A one-dimensional complex A₃B with contact forces

The real line holds three bosons A of mass 9 and charge −1 and one particle B of mass 1 and charge 2. H = Σpᵢ²/2mᵢ + Σgᵢⱼδ(xᵢ − xⱼ) over six pairs (ħ = 1), with the charges' products g(AA) = 1 and g(AB) = −2. Is A₃B stable, and where is the bottom E of its spectrum?

Decimal bounds are rounded outwards (lower ones down, upper ones up). Percentages come from the printed bounds.

A pair of reduced mass μ has the cusp exp(−κ|x|), with κ = −μg: κ(AA) = −1 × 9/2 = −9/2 and κ(AB) = 2 × 9/10 = 9/5. So AB is bound at −½ × 9/5 × 2 = −9/5.

Hall–Post: the internal kinetic energy is the sum of the pairs' relative ones with weights (mᵢ + mⱼ)/28, and each weight divides that pair's energy. Dropping the AA repulsion leaves E ≥ −3 × (9/5)/(5/14) = −378/25 = −15.1200.

Barta: E is at least the least Hψ/ψ of any positive ψ. The product ψ of the six cusps cancels every δ, and decays in each gap at the rate a = Σκ of the pairs spanning it. With vᵢ = −∂ᵢ ln ψ/mᵢ, the two orderings up to reflection have
ordering | a | v | Hψ/ψ = −Σ½mv²
AAAB | −36/5, −27/5, 27/5 | 4/5, −1/5, −6/5, 27/5 | −72/25 − 9/50 − 162/25 − 729/50 = −603/25
AABA | −36/5, −27/5, −36/5 | 4/5, −1/5, 9/5, −4/5 | −72/25 − 9/50 − 81/50 − 72/25 = −189/25
The least value, in AAAB, proves E ≥ −603/25 = −24.1200. The rate between A and A₂B is −36/5, so ψ is not normalizable and is no trial state.

The v need not be a gradient. Squaring ∂ᵢ + mᵢvᵢ proves E ≥ −max Σ½mv² whenever the separation speeds of two neighbours, before and after their exchange, add up to at least −2g: −2 for AA and 4 for AB. The optimum rounds to this, with v reversed and negated in mirror images.
ordering | v | Σ½mv²
AAAB | 0, 0, −0.42, 3.77 | 7.90025
AABA | 0, −0.96, 1.04, 0.85 | 7.93925
In AAAB, for instance, AA has 2 × 0 = 0, AA has 2 × (−0.42) = −0.84 and AB has 4.19 − 0.19 = 4 with AABA. Hence E ≥ −7.93925.

For an upper bound, let the rate in a gap depend freely on the two groups that it separates: a = 1.4 for A–A₂B, 3.8 for B–A₃ and 2.9 for A₂–AB.
ordering | probability | v | Σ½mv² | contacts Σga
AAAB | 0.2692 | −7/45, −1/6, −0.1, 3.8 | 7.499 | 1.4 + 2.9 − 7.6 = −3.3
AABA | 0.7308 | −7/45, −1/6, 1.5, 7/45 | 1.468 | 1.4 − 5.8 − 2.8 = −7.2
The unrounded entries give E ≤ −3.0584, and sums of 3, 8 and 24 such functions, with identical particles told apart and then symmetrized, give −3.7966, −3.9944 and −4.0768 (1.5 s).

Against E ≤ −4.0768, relative gaps are 271% for Hall–Post, 492% for Barta and 94% for the unrounded v, whose bound is −7.9132 (10 ms). Dropping the AA repulsion lowers that to −9.142.

The same bound on the fragments gives thresholds of at least −4.8090 for A + A₂B, −9/5 for A₂ + AB and 0 for B + A₃. The upper bound is not below the value for A + A₂B, so stability is left open.